A donor and its image at an impenetrable interface

Let r₁ and r₂ be the distances from z = −5 and z = 5 on the axis. An electron is kept to z > 0, with ψ = 0 on the boundary and H = −½∇² − 0.25/r₁ − 1/r₂ (its own image is neglected), in effective atomic units. Enclose E, the lowest level with L_z = 2, in the 3D continuum.

Bounds are rounded outwards (lower ones down, upper ones up), as are the least and greatest ratios before they are added. Gaps come from the printed numbers.

Removing the wall and merging the charges gives E ≥ −25/288. Dropping the image and moving the wall up to the nucleus instead gives E ≤ −1/32.

With ξ, η = (r₁ ± r₂)/10 and ψ = (x + iy)² f(ξ)g(η), 2r₁r₂(H − ε)ψ/ψ = α(ξ) + β(η), where
  αf = (1 − ξ²)f″ − 6ξf′ − (50εξ² + 12.5ξ)f,
  βg = (η² − 1)g″ + 6ηg′ + (50εη² − 7.5η)g.
For positive f and g that vanish at the wall, min α + min β ≥ 0 proves E ≥ ε, and max α + max β ≤ 0 proves E ≤ ε, since (H − ε)ψ/ψ then has one sign (Barta). Write ε = −p²/50. Put t = (ξ − 1)/(ξ + 1) in f and η = 1 − t in g, with derivatives in t from now on. The form f = e^(−pξ)(ξ + 1)^σ u(t), with σ = 6.25/p − 3, keeps α bounded. When a quotient's numerator and denominator are expanded in t^j(1 − t)^(n − j), it is a weighted mean of the ratios of their coefficients.

At p = 1.79:
  32041αu = −(32041t − 64082t² + 32041t³)u″ − (96123 − 261991.56t − 63545t²)u′ − (985.5919 + 39248t)u,
  u = 7 + t,
  α = (−103022.1433 − 13730.0319t + 24297t²)/[32041(7 + t)],
  with ratios −103022.1433/224287 ≈ −0.459, −219774.3185/480615 ≈ −0.457, −92455.1752/256328 ≈ −0.361.
  βg = −(2t − t²)g″ − (6 − 6t)g′ − (10.7041 − 13.9082t + 3.2041t²)g, and a finite β needs g″(1) = 0,
  g = (1 − t)(12 − 11t + 9t² − 6t³ + 5t⁴ − 3t⁵ + t⁶) = 12 − 23t + 20t² − 15t³ + 11t⁴ − 8t⁵ + 4t⁶ − t⁷,
  β = (9.5508 − 35.3565t + 122.2237t² − 253.3565t³ + 312.1934t⁴ − 185.1221t⁵ + 15.5508t⁶ + 23.5205t⁷ − 3.2041t⁸)/(12 − 11t + 9t² − 6t³ + 5t⁴ − 3t⁵ + t⁶),
  with ratios 9.5508/12 ≈ 0.796, 41.0499/85 ≈ 0.483, 142.1506/268 ≈ 0.530, 272.344/489 ≈ 0.557, 309.8449/565 ≈ 0.548, 271.9278/424 ≈ 0.641, 158.0713/202 ≈ 0.783, 43.5/56 ≈ 0.777, 6/7 ≈ 0.857.
Since −0.46 + 0.48 > 0, E ≥ −0.06409.

At p = 1.77:
  31329αu = −(31329t − 62658t² + 31329t³)u″ − (93987 − 251191.32t − 64605t²)u′ − (10661.8959 + 42112t)u,
  u = 7 + t,
  α = (−168620.2713 − 54254.5759t + 22493t²)/[31329(7 + t)],
  with ratios −168620.2713/219303 ≈ −0.769, −391495.1185/469935 ≈ −0.833, −200381.8472/250632 ≈ −0.800.
  βg = −(2t − t²)g″ − (6 − 6t)g′ − (10.6329 − 13.7658t + 3.1329t²)g,
  g = (1 − t)(19 − 17t + 12t² − 5t³ + 3t⁴ − 2t⁵ + t⁶) = 19 − 36t + 29t² − 17t³ + 8t⁴ − 5t⁵ + 3t⁶ − t⁷,
  β = (13.9749 − 21.6905t + 30.8615t² − 68.3866t³ + 159.6775t⁴ − 161.7723t⁵ + 36.4368t⁶ + 20.0316t⁷ − 3.1329t⁸)/(19 − 17t + 12t² − 5t³ + 3t⁴ − 2t⁵ + t⁶),
  with ratios 13.9749/19 ≈ 0.736, 90.1087/135 ≈ 0.667, 270.3252/425 ≈ 0.636, 443.8763/774 ≈ 0.573, 499.7425/893 ≈ 0.560, 433.7286/669 ≈ 0.648, 224.0381/318 ≈ 0.705, 49.5/88 ≈ 0.563, 6/11 ≈ 0.545.
Since −0.76 + 0.74 < 0, E ≤ −0.06265.

Polynomials fitted to flatten α and β do better, and are checked exactly. Numerical solutions guide the fits and each ε. The ranges are taken at ε ≈ E, and gaps are relative to the free level's binding 1/18 for charge 1.
degree | range of α | range of β | lower | upper | relative gap | seconds
2 | 2.9e-4 | 11 | −0.106 | −0.041 | 1.2 | 0.2
3 | 2.2e-6 | 1.0 | −0.0652 | −0.0606 | 0.083 | 0.1
4 | 6.4e-8 | 0.80 | −0.0652 | −0.0615 | 0.067 | 0.1
6 | 1.7e-10 | 0.039 | −0.06349 | −0.06331 | 0.0032 | 0.1
8 | 1.2e-12 | 0.0020 | −0.0634069 | −0.0633978 | 1.6e-4 | 0.2
11 | 3.9e-15 | 2.1e-5 | −0.063402450 | −0.063402356 | 1.7e-6 | 0.2
15 | 2.9e-15 | 3.8e-8 | −0.06340240345 | −0.06340240327 | 3.2e-9 | 0.2
α and β approach the separation constants −0.6136 and 0.6136 (uncertified).

Varying the nucleus's z:
nucleus's z | lower | upper
3.5 | −0.059980 | −0.059979
4.5 | −0.062453 | −0.062452
5 | −0.063403 | −0.063402
7 | −0.065489 | −0.065488